Hydrogen in a hard sphere with an electric field

In atomic units and without spin, H = ½p² − 1/r + 0.2z in the continuum ball r < 4, with ψ = 0 at its wall. Enclose E, the lowest level with L_z = 1. Levels are counted within that sector.

Bounds are rounded outwards (lower ones and floors down, upper ones up). Gaps come from the printed numbers.

Split off U = 0.2z, which is at least −0.8 in the ball. The rest separates, and local energies bound its first levels:
level | orbital | at least | with U = −0.8
1 | 2p | 0.1435 | −0.6565
2 | 3d | 0.6213 | −0.1787
3 | 4f | 1.1430 | 0.3430
4 | 3p | 1.2615 | 0.4615
5 | 5g | 1.7299 | 0.9299

Try f = r(4 − r)Y(1, 1), where Y(ℓ, m) are normalized spherical harmonics with Condon–Shortley signs.
  zY(1, 1) = r[(√5/5)Y(2, 1)], and ⟨r⟩ = 5/2.
With ⟨½p²⟩ = 21/32 and ⟨1/r⟩ = 7/16, E ≤ 0.65625 − 0.4375 ≤ 0.2188, and the variance is 0.2242. Temple's bound E ≥ ⟨H⟩ − variance/(ρ − ⟨H⟩) needs a floor ρ under level 2 but above ⟨H⟩, and −0.1787 is too low.

To raise it, replace U by sU − 0.8(1 − s), so that every level rises with s. A floor ρ for one level then stays valid at larger s. There, each negative root of (H − ρ)v = μ(H − ρ)²v in a basis gives a floor ρ + 1/μ for one of the levels below (Lehmann). With 105 polynomials, and each s chosen beforehand from their Ritz values:
s | floor used | new floors, from level 1 | seconds, given the matrices
0.55 | 0.9299 for level 5 | −0.2425, 0.2474, 0.7775, 0.8948 | 0.005
0.65 | 0.8948 for level 4 | −0.1727, 0.3219, 0.8550 | 0.004
1 | 0.8550 for level 3 | 0.0594, 0.5763 | 0.004
With ρ = 0.5763 as the floor for level 2, the single function f gives about 0.21875 − 0.2242/0.3576, so E ≥ −0.41. Three orthogonal functions, each normalized, do better:
function | row of H | row of H² | coefficient
r(4 − r)Y(1, 1) | 0.2188, 0.3147, 0.2309 | 0.27208, 0.95672, 0.25981 | 15
r(4 − r)(r − 5/2)Y(1, 1) | 0.3147, 1.4813, 0.1073 | 0.95672, 4.55062, 0.42485 | −3
r²(4 − r)Y(2, 1) | 0.2309, 0.1073, 0.7500 | 0.25981, 0.42485, 1.27401 | −1
That mixture has ⟨H⟩ ≈ 28.7055/235 ≈ 0.1222, ⟨H²⟩ ≈ 12.09759/235 ≈ 0.05148 and variance 0.0365, so 0.041 ≤ E ≤ 0.123.

Lehmann's lower bound is Temple's for the best mixture. Here it and Ritz's upper bound use polynomials in r, x, y and z that vanish at the wall, and Δ ≈ 0.517 is the distance to level 2.
degree | functions | Lehmann from 0.5763 | Ritz | gap/Δ | seconds, given the matrices
2 | 1 | −0.41 | 0.22 | 1.2 | 0.003
3 | 3 | 0.041 | 0.084 | 0.083 | 0.003
4 | 6 | 0.0590 | 0.0616 | 0.0050 | 0.003
5 | 10 | 0.05935 | 0.05954 | 3.7e-4 | 0.003
6 | 15 | 0.059418 | 0.059433 | 2.9e-5 | 0.003
8 | 28 | 0.05942685 | 0.05942698 | 2.5e-7 | 0.003
The first floor, −0.1787, is below E itself.

The best function has ⟨z⟩ ≈ −0.816 (f has 0), and its largest weights are 0.8473 on Y(1, 1), 0.1442 on Y(2, 1), 0.0082 on Y(3, 1), 2.3e-4 on Y(4, 1) and 3.5e-6 on Y(5, 1) (uncertified).

Scaling the applied field:
factor | steps in s | level 2's floor before | after | lower | upper
0.1 | 1 | 0.5413 | 0.6208 | 0.142659 | 0.142660
0.3 | 1 | 0.3813 | 0.6171 | 0.135741 | 0.135742
0.7 | 2 | 0.0613 | 0.5989 | 0.101673 | 0.101674
1 | 3 | −0.1787 | 0.5763 | 0.059426 | 0.059427
1.3 | 3 | −0.4187 | 0.5466 | 0.004200 | 0.004201